Relaxation rate of a birth–death process with stimulated and spontaneous emission

A count n = 0, 1, 2, … rises by one at rate b(n) = 0.2n(n − 1) + (n + 1) (pairwise autocatalysis + stimulated and spontaneous emission) and falls by one at rate d(n) = n + 0.05n(n − 1)(n − 2) (decay + three-body loss). Bound the generator's gap Δ, with no cut-off on n.

Bounds are rounded outwards (lower ones down, upper ones up), and the constant B in Hardy's inequality is rounded up. Percentages come from the printed bounds.

For any observable f, the differences f(n+1) − f(n) decay under a tridiagonal matrix whose row n is −d(n), a(n) = b(n) + d(n+1), −b(n+1). Constants drop out, so its lowest level is Δ. A positive trial vector with successive ratios v(n) gives Chen's Barta-type bound Δ ≥ inf κ(n), κ = a(n) − d(n)/v(n−1) − b(n+1)v(n).
With v = 1, κ = 0.15n² − 0.55n, and runs 0, −0.4, −0.5, −0.3, 0.2, 1, …. Its least value is at n = 2, and gives no bound.

From π(n+1)/π(n) = b(n)/d(n+1), the equilibrium π runs 0.121, 0.121, 0.121, 0.125, 0.125, 0.116, 0.096, 0.072, 0.047, 0.028, 0.015, 0.0071, 0.0031, …, with median 4. Hardy's inequality gives Δ ≥ 1/(4B), where B is the largest product of a tail's probability and the resistance Σ1/(πb) between it and the median. From the unrounded π, the largest on each side are 0.1214 × 16.32 for n ≤ 0 and 0.2702 × 1.945 for n ≥ 6. So Δ ≥ 1/(4 × 1.99) ≥ 0.125.

To force κ ≥ x, take p(n) = b(n+1)v(n) from the pivots p(n) = a(n) − x − b(n)d(n)/p(n−1):
n | b | d | a | p at x = 0.49, rounded down | at 0.51, up
0 | 1 | 0 | 2 | 1.51 | 1.49
1 | 2 | 1 | 4 | 2.18 | 2.15
2 | 3.4 | 2 | 6.7 | 3.09 | 3.03
3 | 5.2 | 3.3 | 10.4 | 4.35 | 4.23
4 | 7.4 | 5.2 | 15.4 | 6.06 | 5.8
5 | 10 | 8 | 22 | 8.3 | 7.7
6 | 13 | 12 | 30.5 | 11.2 | 9.74
7 | 16.4 | 17.5 | 41.2 | 15 | 11.3
8 | 20.2 | 24.8 | 54.4 | 20.5 | 9.56
9 | 24.4 | 34.2 | 70.4 | 29.2 | −17.3
10 | 29 | 46 | 89.5 | – | –
As p(9) ≥ b(10), continue with v = 1. Then κ(10 + j) − 0.49 ≥ 0.15j² + 2.45j + 9.01 ≥ 0, so Δ ≥ 0.49. The pivot −17.3 shows that a finite block has a level at or below 0.51, so Δ ≤ 0.51.

The same two tests, with x optimized:
pivots kept | tail v | Δ ≥ | Δ ≤ | width over the best upper bound | seconds
2 | 1 | none | 1.27 | – | 0.04
5 | 1 | none | 0.652 | – | 0.04
7 | 1 | 0.342 | 0.549 | 41% | 0.04
10 | 1 | 0.4939 | 0.5058 | 2.4% | 0.04
12 | 1 | 0.49934 | 0.50090 | 0.31% | 0.04
15 | 1 | 0.499937 | 0.499986 | 0.0098% | 0.04
17 | 1 | 0.499950 | 0.499954 | <0.001% | 0.04

So 0.499950 ≤ Δ ≤ 0.499954, a width of under 0.001% of the upper bound. Hardy reaches 25% of that bound. The test function n has ⟨b⟩/Var n ≈ 8.46/7.47, about 2.27 times that bound (uncertified).